Pair creation of bosons on a pentagon

The a are boson annihilation operators. Enclose the lowest eigenvalue E₀ of
  (a) H = 7a₁†a₁ + 7a₂†a₂ + 7a₃†a₃ + 7a₄†a₄ + 7a₅†a₅ + (a₁a₂ + a₁a₅ + a₂a₃ + a₃a₄ + a₄a₅ + h.c.)
  (b) H = 9a₁†a₁ + 9a₂†a₂ + 9a₃†a₃ + 9a₄†a₄ + 9a₅†a₅ − (2a₁a₂ + 2a₁a₅ + 2a₂a₃ + 2a₃a₄ + 2a₄a₅ + h.c.)
  (c) H = 7a₁†a₁ + 7a₂†a₂ + 7a₃†a₃ + 7a₄†a₄ + 7a₅†a₅ + (2a₁a₂ + 2a₁a₅ + 2a₂a₃ + 2a₃a₄ + 2a₄a₅ + h.c.)
  (d) H = 6a₁†a₁ + 6a₂†a₂ + 6a₃†a₃ + 6a₄†a₄ + 6a₅†a₅ + (a₁a₂ + a₁a₅ + a₂a₃ + a₃a₄ + a₄a₅ + h.c.)

Bounds are rounded outwards (lower ones down, upper ones up). Percentages come from the rounded numbers as printed.

(a) Write |A|² for A†A, and share each pair term between the squares of its two sites:
  |12a₁ + a₂† + a₅†|² = 2 + 144a₁†a₁ + a₂†a₂ + a₅†a₅ + (12a₁a₂ + 12a₁a₅ + a₅†a₂ + h.c.)
  |a₁† + 12a₂ + a₃†|² = 2 + a₁†a₁ + 144a₂†a₂ + a₃†a₃ + (12a₁a₂ + a₃†a₁ + 12a₂a₃ + h.c.)
  |a₂† + 12a₃ + a₄†|² = 2 + a₂†a₂ + 144a₃†a₃ + a₄†a₄ + (12a₂a₃ + a₄†a₂ + 12a₃a₄ + h.c.)
  |a₃† + 12a₄ + a₅†|² = 2 + a₃†a₃ + 144a₄†a₄ + a₅†a₅ + (12a₃a₄ + a₅†a₃ + 12a₄a₅ + h.c.)
  |a₁† + a₄† + 12a₅|² = 2 + a₁†a₁ + a₄†a₄ + 144a₅†a₅ + (a₄†a₁ + 12a₁a₅ + 12a₄a₅ + h.c.)
Subtracting these from H with weights 1/24, 1/24, 1/24, 1/24, 1/24 leaves R, where
  24R = −10 + 22a₁†a₁ + 22a₂†a₂ + 22a₃†a₃ + 22a₄†a₄ + 22a₅†a₅ − (a₃†a₁ + a₄†a₁ + a₄†a₂ + a₅†a₂ + a₅†a₃ + h.c.).
Its quadratic part is diagonally dominant, hence nonnegative, so E₀ ≥ −5/12 ≥ −0.4167.

For an upper bound, take (14 − a₁†a₂† − a₁†a₅† − a₂†a₃† − a₃†a₄† − a₄†a₅†)|0⟩. With amplitudes v₀ and vᵢⱼ, pair couplings g and frequencies ω, the energy is 2v₀Σ gᵢⱼvᵢⱼ + Σ (ωᵢ + ωⱼ)vᵢⱼ² over the squared norm. So ⟨H⟩ = [28·(−5) + 14 + 14 + 14 + 14 + 14]/201 = −70/201 ≤ −0.3482.

Hence −0.4167 ≤ E₀ ≤ −0.3482, a gap of 20% of the trial energy's depth below the vacuum (at 0). Numerically (uncertified) E₀ ≈ −0.3628, so the lower bound has 79% of the slack.

(b) Take
  |8a₁ − a₂† − a₅†|² = 2 + 64a₁†a₁ + a₂†a₂ + a₅†a₅ − (8a₁a₂ + 8a₁a₅ − a₅†a₂ + h.c.)
  |−a₁† + 8a₂ − a₃†|² = 2 + a₁†a₁ + 64a₂†a₂ + a₃†a₃ − (8a₁a₂ − a₃†a₁ + 8a₂a₃ + h.c.)
  |−a₂† + 8a₃ − a₄†|² = 2 + a₂†a₂ + 64a₃†a₃ + a₄†a₄ − (8a₂a₃ − a₄†a₂ + 8a₃a₄ + h.c.)
  |−a₃† + 8a₄ − a₅†|² = 2 + a₃†a₃ + 64a₄†a₄ + a₅†a₅ − (8a₃a₄ − a₅†a₃ + 8a₄a₅ + h.c.)
  |−a₁† − a₄† + 8a₅|² = 2 + a₁†a₁ + a₄†a₄ + 64a₅†a₅ + (a₄†a₁ − 8a₁a₅ − 8a₄a₅ + h.c.)
Subtracting these from H with weights 1/8, 1/8, 1/8, 1/8, 1/8 leaves R, where
  8R = −10 + 6a₁†a₁ + 6a₂†a₂ + 6a₃†a₃ + 6a₄†a₄ + 6a₅†a₅ − (a₃†a₁ + a₄†a₁ + a₄†a₂ + a₅†a₂ + a₅†a₃ + h.c.).
Its quadratic part is diagonally dominant, hence nonnegative, so E₀ ≥ −5/4 = −1.25.

For an upper bound, take (9 + a₁†a₂† + a₁†a₅† + a₂†a₃† + a₃†a₄† + a₄†a₅†)|0⟩. So ⟨H⟩ = [18·(−10) + 18 + 18 + 18 + 18 + 18]/86 = −45/43 ≤ −1.0465.

Hence −1.25 ≤ E₀ ≤ −1.0465, a gap of 19% of the trial energy's depth below the vacuum (at 0). Numerically E₀ ≈ −1.1561, so the upper bound has 54% of the slack.

(c) Take
  |6a₁ + a₂† + a₅†|² = 2 + 36a₁†a₁ + a₂†a₂ + a₅†a₅ + (6a₁a₂ + 6a₁a₅ + a₅†a₂ + h.c.)
  |a₁† + 6a₂ + a₃†|² = 2 + a₁†a₁ + 36a₂†a₂ + a₃†a₃ + (6a₁a₂ + a₃†a₁ + 6a₂a₃ + h.c.)
  |a₂† + 6a₃ + a₄†|² = 2 + a₂†a₂ + 36a₃†a₃ + a₄†a₄ + (6a₂a₃ + a₄†a₂ + 6a₃a₄ + h.c.)
  |a₃† + 6a₄ + a₅†|² = 2 + a₃†a₃ + 36a₄†a₄ + a₅†a₅ + (6a₃a₄ + a₅†a₃ + 6a₄a₅ + h.c.)
  |a₁† + a₄† + 6a₅|² = 2 + a₁†a₁ + a₄†a₄ + 36a₅†a₅ + (a₄†a₁ + 6a₁a₅ + 6a₄a₅ + h.c.)
Subtracting these from H with weights 1/6, 1/6, 1/6, 1/6, 1/6 leaves R, where
  6R = −10 + 4a₁†a₁ + 4a₂†a₂ + 4a₃†a₃ + 4a₄†a₄ + 4a₅†a₅ − (a₃†a₁ + a₄†a₁ + a₄†a₂ + a₅†a₂ + a₅†a₃ + h.c.).
Its quadratic part is diagonally dominant, hence nonnegative, so E₀ ≥ −5/3 ≥ −1.6667.

For an upper bound, take (8 − a₁†a₂† − a₁†a₅† − a₂†a₃† − a₃†a₄† − a₄†a₅†)|0⟩. So ⟨H⟩ = [16·(−10) + 14 + 14 + 14 + 14 + 14]/69 = −30/23 ≤ −1.3043.

Hence −1.6667 ≤ E₀ ≤ −1.3043, a gap of 28% of the trial energy's depth below the vacuum (at 0). Numerically E₀ ≈ −1.5306, so the upper bound has 62% of the slack.

(d) Take
  |10a₁ + a₂† + a₅†|² = 2 + 100a₁†a₁ + a₂†a₂ + a₅†a₅ + (10a₁a₂ + 10a₁a₅ + a₅†a₂ + h.c.)
  |a₁† + 10a₂ + a₃†|² = 2 + a₁†a₁ + 100a₂†a₂ + a₃†a₃ + (10a₁a₂ + a₃†a₁ + 10a₂a₃ + h.c.)
  |a₂† + 10a₃ + a₄†|² = 2 + a₂†a₂ + 100a₃†a₃ + a₄†a₄ + (10a₂a₃ + a₄†a₂ + 10a₃a₄ + h.c.)
  |a₃† + 10a₄ + a₅†|² = 2 + a₃†a₃ + 100a₄†a₄ + a₅†a₅ + (10a₃a₄ + a₅†a₃ + 10a₄a₅ + h.c.)
  |a₁† + a₄† + 10a₅|² = 2 + a₁†a₁ + a₄†a₄ + 100a₅†a₅ + (a₄†a₁ + 10a₁a₅ + 10a₄a₅ + h.c.)
Subtracting these from H with weights 1/20, 1/20, 1/20, 1/20, 1/20 leaves R, where
  20R = −10 + 18a₁†a₁ + 18a₂†a₂ + 18a₃†a₃ + 18a₄†a₄ + 18a₅†a₅ − (a₃†a₁ + a₄†a₁ + a₄†a₂ + a₅†a₂ + a₅†a₃ + h.c.).
Its quadratic part is diagonally dominant, hence nonnegative, so E₀ ≥ −1/2 = −0.5.

For an upper bound, take (12 − a₁†a₂† − a₁†a₅† − a₂†a₃† − a₃†a₄† − a₄†a₅†)|0⟩. So ⟨H⟩ = [24·(−5) + 12 + 12 + 12 + 12 + 12]/149 = −60/149 ≤ −0.4026.

Hence −0.5 ≤ E₀ ≤ −0.4026, a gap of 24% of the trial energy's depth below the vacuum (at 0). Numerically E₀ ≈ −0.4258, so the lower bound has 76% of the slack.